Masses 1, 4, 4 and 5 with charges 1, 1, 3 and 2 in a 3D trap, at coupling 0.2

In the 3D continuum (ħ = 1), with no exchange symmetry imposed,
H = p₁²/2 + p₂²/8 + p₃²/8 + p₄²/10 + r₁²/2 + r₂²/2 + 3r₃²/2 + r₄² + 0.2/r₁₂ + 0.6/r₁₃ + 0.4/r₁₄ + 0.6/r₂₃ + 0.4/r₂₄ + 1.2/r₃₄.
Bound the lowest energy E.

Final and intermediate bounds are rounded outwards (lower ones down, upper ones up), with their coefficients rounded in the safe direction. Gaps come from the printed bounds.

1. No repulsion. Dropping the positive repulsion leaves independent oscillators, so E ≥ (3/2)(1 + 1/2 + √3/2 + √10/5) ≥ 4.497.

2. Tangents. By convexity in r², g/r ≥ 3g/(2d) − gr²/(2d³):
d = 1.7: 0.2/r₁₂ ≥ 0.1764 − 0.041r₁₂²/2
d = 1.6: 0.6/r₁₃ ≥ 0.5625 − 0.147r₁₃²/2
d = 1.6: 0.4/r₁₄ ≥ 0.375 − 0.098r₁₄²/2
d = 1.3: 0.6/r₂₃ ≥ 0.6923 − 0.274r₂₃²/2
d = 1.4: 0.4/r₂₄ ≥ 0.4285 − 0.146r₂₄²/2
d = 1.2: 1.2/r₃₄ ≥ 1.5 − 0.695r₃₄²/2
The potential is then at least 3.7347 + Σ Kᵢⱼrᵢ·rⱼ/2, with K = [0.714, 0.041, 0.147, 0.098; 0.041, 0.539, 0.274, 0.146; 0.147, 0.274, 1.884, 0.695; 0.098, 0.146, 0.695, 1.061].

3. A sum of squares. For symmetric B and the mass matrix M, Σ ‖(∇ⱼ + (Br)ⱼ)ψ‖²/(2mⱼ) ≥ 0 says that the kinetic energy plus r·BM⁻¹Br/2 is at least (3/2)Σ Bᵢᵢ/mᵢ. B = [0.83, 0.03, 0.09, 0.07; 0.03, 1.42, 0.25, 0.13; 0.09, 0.25, 2.66, 0.62; 0.07, 0.13, 0.62, 2.17] leaves
K − BM⁻¹B = [0.02187, −0.001995, 0.001895, −0.005405; −0.001995, 0.014995, 0.00018, 0.00258; 0.001895, 0.00018, 0.014495, −0.000805; −0.005405, 0.00258, −0.000805, 0.013995],
which is diagonally dominant, hence nonnegative. Dropping it, E ≥ 3.7347 + (3/2)(0.83 + 1.42/4 + 2.66/4 + 2.17/5) ≥ 7.160.

4. A Gaussian trial state. In exp(−r·Cr/20), ⟨pᵢ²⟩ = 0.15Cᵢᵢ, and each Cartesian component has the covariance 5C⁻¹. A component of rᵢⱼ has the variance σ² = 5(C⁻¹ᵢᵢ + C⁻¹ⱼⱼ − 2C⁻¹ᵢⱼ), and ⟨1/rᵢⱼ⟩ = √(2/π)/σ. Take C = [8, 0, 1, 1; 0, 13, 3, 2; 1, 3, 26, 6; 1, 2, 6, 21], whose leading minors are 8, 104, 2619, 50818, with C⁻¹ = [6409, 85, −197, −257; 85, 4045, −407, −273; −197, −407, 2139, −563; −257, −273, −563, 2619]/50818.
Kinetic energy: 0.075(8 + 13/4 + 26/4 + 21/5) ≤ 1.6463
Trap: (15/2)(6409 + 4045 + 3·2139 + 2·2619)/50818 ≤ 3.2630
Repulsion: √(20327.2/π)·(0.2/√10284 + 0.6/√8942 + 0.4/√9542 + 0.6/√6998 + 0.4/√7210 + 1.2/√5884) ≤ 3.2127
So E ≤ 1.6463 + 3.2630 + 3.2127 = 8.122.

Result: 7.160 ≤ E ≤ 8.122. The gap is 26.5% of the trial energy's rise above step 1, 3.625.

Second case. With no exchange symmetry imposed,
H = p₁²/2 + p₂²/8 + p₃²/8 + p₄²/10 + r₁²/2 + r₂²/2 + 3r₃²/2 + r₄² + 0.5/r₁₂ + 1.5/r₁₃ + 1/r₁₄ + 1.5/r₂₃ + 1/r₂₄ + 3/r₃₄.

1. No repulsion. Dropping the positive repulsion leaves independent oscillators, so E ≥ (3/2)(1 + 1/2 + √3/2 + √10/5) ≥ 4.49.

2. Tangents. By convexity in r², g/r ≥ 3g/(2d) − gr²/(2d³):
d = 2: 0.5/r₁₂ ≥ 0.375 − 0.063r₁₂²/2
d = 1.8: 1.5/r₁₃ ≥ 1.25 − 0.258r₁₃²/2
d = 2: 1/r₁₄ ≥ 0.75 − 0.125r₁₄²/2
d = 1.6: 1.5/r₂₃ ≥ 1.406 − 0.367r₂₃²/2
d = 1.6: 1/r₂₄ ≥ 0.937 − 0.245r₂₄²/2
d = 1.6: 3/r₃₄ ≥ 2.812 − 0.733r₃₄²/2
The potential is then at least 7.53 + Σ Kᵢⱼrᵢ·rⱼ/2, with K = [0.554, 0.063, 0.258, 0.125; 0.063, 0.325, 0.367, 0.245; 0.258, 0.367, 1.642, 0.733; 0.125, 0.245, 0.733, 0.897].

3. A sum of squares. B = [0.73, 0.04, 0.18, 0.08; 0.04, 1.03, 0.37, 0.27; 0.18, 0.37, 2.42, 0.7; 0.08, 0.27, 0.7, 1.92] leaves
K − BM⁻¹B = [0.01132, 0.00253, 0.0028, 0.00168; 0.00253, 0.00937, 0.002875, 0.003845; 0.0028, 0.002875, 0.013275, 0.001325; 0.00168, 0.003845, 0.001325, 0.012595],
which is diagonally dominant, hence nonnegative. Dropping it, E ≥ 7.53 + (3/2)(0.73 + 1.03/4 + 2.42/4 + 1.92/5) ≥ 10.49.

4. A Gaussian trial state. Take C = [6, 1, 2, 1; 1, 10, 4, 3; 2, 4, 22, 9; 1, 3, 9, 16], whose leading minors are 6, 59, 1178, 14273, with C⁻¹ = [2472, −167, −187, −18; −167, 1576, −201, −172; −187, −201, 886, −449; −18, −172, −449, 1178]/14273.
Kinetic energy: 0.075(6 + 10/4 + 22/4 + 16/5) = 1.29
Trap: (15/2)(2472 + 1576 + 3·886 + 2·1178)/14273 ≤ 4.762
Repulsion: √(5709.2/π)·(0.5/√4382 + 1.5/√3732 + 1/√3686 + 1.5/√2864 + 1/√3098 + 3/√2962) ≤ 6.382
So E ≤ 1.29 + 4.762 + 6.382 ≤ 12.44.

Result: 10.49 ≤ E ≤ 12.44. The gap is 24.5% of the trial energy's rise above step 1, 7.95.

Third case. With no exchange symmetry imposed,
H = p₁²/2 + p₂²/8 + p₃²/8 + p₄²/10 + r₁²/2 + r₂²/2 + 3r₃²/2 + r₄² + 1/r₁₂ + 3/r₁₃ + 2/r₁₄ + 3/r₂₃ + 2/r₂₄ + 6/r₃₄.

1. No repulsion. As in the last case.

2. Tangents. By convexity in r², g/r ≥ 3g/(2d) − gr²/(2d³):
d = 2.2: 1/r₁₂ ≥ 0.681 − 0.094r₁₂²/2
d = 2: 3/r₁₃ ≥ 2.25 − 0.375r₁₃²/2
d = 2: 2/r₁₄ ≥ 1.5 − 0.25r₁₄²/2
d = 2: 3/r₂₃ ≥ 2.25 − 0.375r₂₃²/2
d = 2: 2/r₂₄ ≥ 1.5 − 0.25r₂₄²/2
d = 2: 6/r₃₄ ≥ 4.5 − 0.75r₃₄²/2
The potential is then at least 12.681 + Σ Kᵢⱼrᵢ·rⱼ/2, with K = [0.281, 0.094, 0.375, 0.25; 0.094, 0.281, 0.375, 0.25; 0.375, 0.375, 1.5, 0.75; 0.25, 0.25, 0.75, 0.75].

3. A sum of squares. B = [0.49, 0.07, 0.32, 0.23; 0.07, 0.93, 0.39, 0.29; 0.32, 0.39, 2.23, 0.73; 0.23, 0.29, 0.73, 1.64] leaves
K − BM⁻¹B = [0.003495, −0.001115, −0.000605, −0.001615; −0.001115, 0.00503, 0.00216, 0.00018; −0.000605, 0.00216, 0.00977, 0.00171; −0.001615, 0.00018, 0.00171, 0.00493],
which is diagonally dominant, hence nonnegative. Dropping it, E ≥ 12.681 + (3/2)(0.49 + 0.93/4 + 2.23/4 + 1.64/5) ≥ 15.09.

4. A Gaussian trial state. Take C = [5, 1, 3, 2; 1, 7, 5, 3; 3, 5, 20, 10; 2, 3, 10, 13], whose leading minors are 5, 34, 522, 4127, with C⁻¹ = [915, −35, −101, −55; −35, 723, −154, −43; −101, −154, 381, −242; −55, −43, −242, 522]/4127.
Kinetic energy: 0.075(5 + 7/4 + 20/4 + 13/5) ≤ 1.077
Trap: (15/2)(915 + 723 + 3·381 + 2·522)/4127 ≤ 6.952
Repulsion: √(1650.8/π)·(1/√1708 + 3/√1498 + 2/√1547 + 3/√1412 + 2/√1331 + 6/√1387) ≤ 10.277
So E ≤ 1.077 + 6.952 + 10.277 ≤ 18.31.

Result: 15.09 ≤ E ≤ 18.31. The gap is 23.3% of the trial energy's rise above step 1, 13.82.